When does the finite-range well r⁶(1 − r³) first bind in the s wave? Pointwise and averaged bounds

Take H = −∇² − g v(r) (ħ = 1, mass ½) in the continuum in three dimensions, with v(r) = r⁶(1 − r³) for r < 1 and v = 0 beyond. Bound states with ℓ = 0 appear at g = g₁, g₂, …. Write the radial function at zero energy as f, and bound g₁ by iterating from f₀ = 1 − r/2. Compare the start 1 − r⁴/5, and the case of ℓ = 1.

Bounds are rounded outwards (lower ones down, upper ones up), and Temple's parameter ρ is rounded down. Errors and gaps come from the printed numbers.

Let h = Gf be the bounded solution of −h″ − 2h′/r = v f on r ≤ 1 with h′(1) = −h(1), which joins on to the radial function 1/r outside. G has a positive kernel and eigenvalues 1/gⱼ, so g₁ lies between the extremes of f/Gf for any positive f (Collatz–Wielandt). Put fₙ₊₁ = Gfₙ.

v f₀ = r⁶ − r⁷/2 − r⁹ + r¹⁰/2
f₁ = 2/99 − r⁸/72 + r⁹/180 + r¹¹/132 − r¹²/312
f₀/f₁ has an interior minimum just above 30.76 at r ≈ 0.94, and has its maximum 1/(2/99) = 99/2 = 49.5 at r = 0. Then f₂ is found in the same way, but not written out.

G is symmetric, so aᵢ₊ⱼ = ∫₀¹ r² v fᵢ fⱼ dr depends only on i + j, and each aₖ/aₖ₊₁ is a Rayleigh quotient above g₁.
a₀ = 1/9 − 1/10 + 1/44 − 1/12 + 1/13 − 1/56 = 3449/360360 ≈ 0.009570985
a₁ ≈ 0.00030131145, a₀/a₁ ≈ 31.76442
a₂ ≈ 9.5030714×10⁻⁶, a₁/a₂ ≈ 31.70674
a₃ ≈ 2.9973706×10⁻⁷, a₂/a₃ ≈ 31.70469
a₄ ≈ 9.4540526×10⁻⁹, a₃/a₄ ≈ 31.70461

Temple's inequality needs a number ρ ≤ g₂. Here Tr G = ∫₀¹ r v dr = 3/88 ≈ 0.034091, so g₁ ≤ a₁/a₂ ≤ 31.71 gives g₂ ≥ 1/(3/88 − 1/31.71) ≥ 391. With ρ = 391, g₁ ≥ (ρaₖ₊₁ − aₖ)/(ρaₖ₊₂ − aₖ₊₁) if the numerator is positive, and k = 0 gives about 0.1082418/0.003414389. The row for fₙ gives the extremes of fₙ₋₁/fₙ, and then Temple's lower and Rayleigh's upper bound from the unrounded moments up to a₂ₙ, each pair with its relative gap.

iterate | least ratio | greatest | gap/g₁ | Temple | Rayleigh | gap/g₁
f₁ | 30.76 | 49.5 | 59% | 31.7016 | 31.7068 | 0.016%
f₂ | 31.653 | 31.86 | 0.65% | 31.7046040 | 31.7046113 | 0.000023%

A validated node count gives 31.70460780 < g₁ < 31.70460781, and g₂ ≈ 764.7. Measured from the middle of that interval, the last step divided the least ratio's error by 18 and Rayleigh's by 630.

Starting instead from f₀ = 1 − r⁴/5:
v f₀ = r⁶ − r⁹ − r¹⁰/5 + r¹³/5
f₁ = 203/6600 − r⁸/72 + r¹¹/132 + r¹²/780 − r¹⁵/1200
f₀/f₁ has an interior minimum just above 31.5 at r ≈ 0.78, and has its maximum 1/(203/6600) = 6600/203 ≈ 32.512 at r = 0. Then f₂ is found in the same way, but not written out.
a₀ = 1/9 − 1/12 − 2/65 + 1/40 + 1/425 − 1/500 = 44477/1989000 ≈ 0.02236149
a₁ ≈ 0.0007052816, a₀/a₁ ≈ 31.70576
a₂ ≈ 0.00002224538, a₁/a₂ ≈ 31.70463
So a₁/a₂ gives g₁ ≤ 31.704626, an error of 0.000057% instead of 0.0069%, and f₁/f₂ lies between 31.7006 and 31.7107, a gap of 0.032% instead of 0.65%.

For ℓ = 1, the radial function is r f, −h″ − 4h′/r = v f with h′(1) = −3h(1), and aᵢ₊ⱼ = ∫₀¹ r⁴ v fᵢ fⱼ dr. From f₀ = 1 − 3r/4:
v f₀ = r⁶ − 3r⁷/4 − r⁹ + 3r¹⁰/4
f₁ = 7/1584 − r⁸/88 + r⁹/144 + r¹¹/154 − r¹²/240
f₀/f₁ has an interior minimum just above 105.4 at r ≈ 0.88, and has its maximum 1/(7/1584) = 1584/7 ≈ 226.29 at r = 0. Then f₂ is found in the same way, but not written out.
a₀ = 1/11 − 1/8 + 9/208 − 1/14 + 1/10 − 9/256 = 3323/1281280 ≈ 0.002593500
a₁ ≈ 0.00002371355, a₀/a₁ ≈ 109.3679
a₂ ≈ 2.174840×10⁻⁷, a₁/a₂ ≈ 109.0358
a₃ ≈ 1.995141×10⁻⁹, a₂/a₃ ≈ 109.0068
a₄ ≈ 1.830340×10⁻¹¹, a₃/a₄ ≈ 109.0038
Tr G = 1/88 ≈ 0.0113636 and g₁ ≤ a₁/a₂ ≤ 109.1 allow ρ = 455. Temple's quotient at f₂ is about (6.903053×10⁻⁷)/(6.332908×10⁻⁹), so the moments give 109.00289 ≤ g₁ ≤ 109.00384, while f₁/f₂ lies between 108.49 and 111.3. These gaps are 0.00087% and 2.6% of the node count's g₁ ≈ 109.003.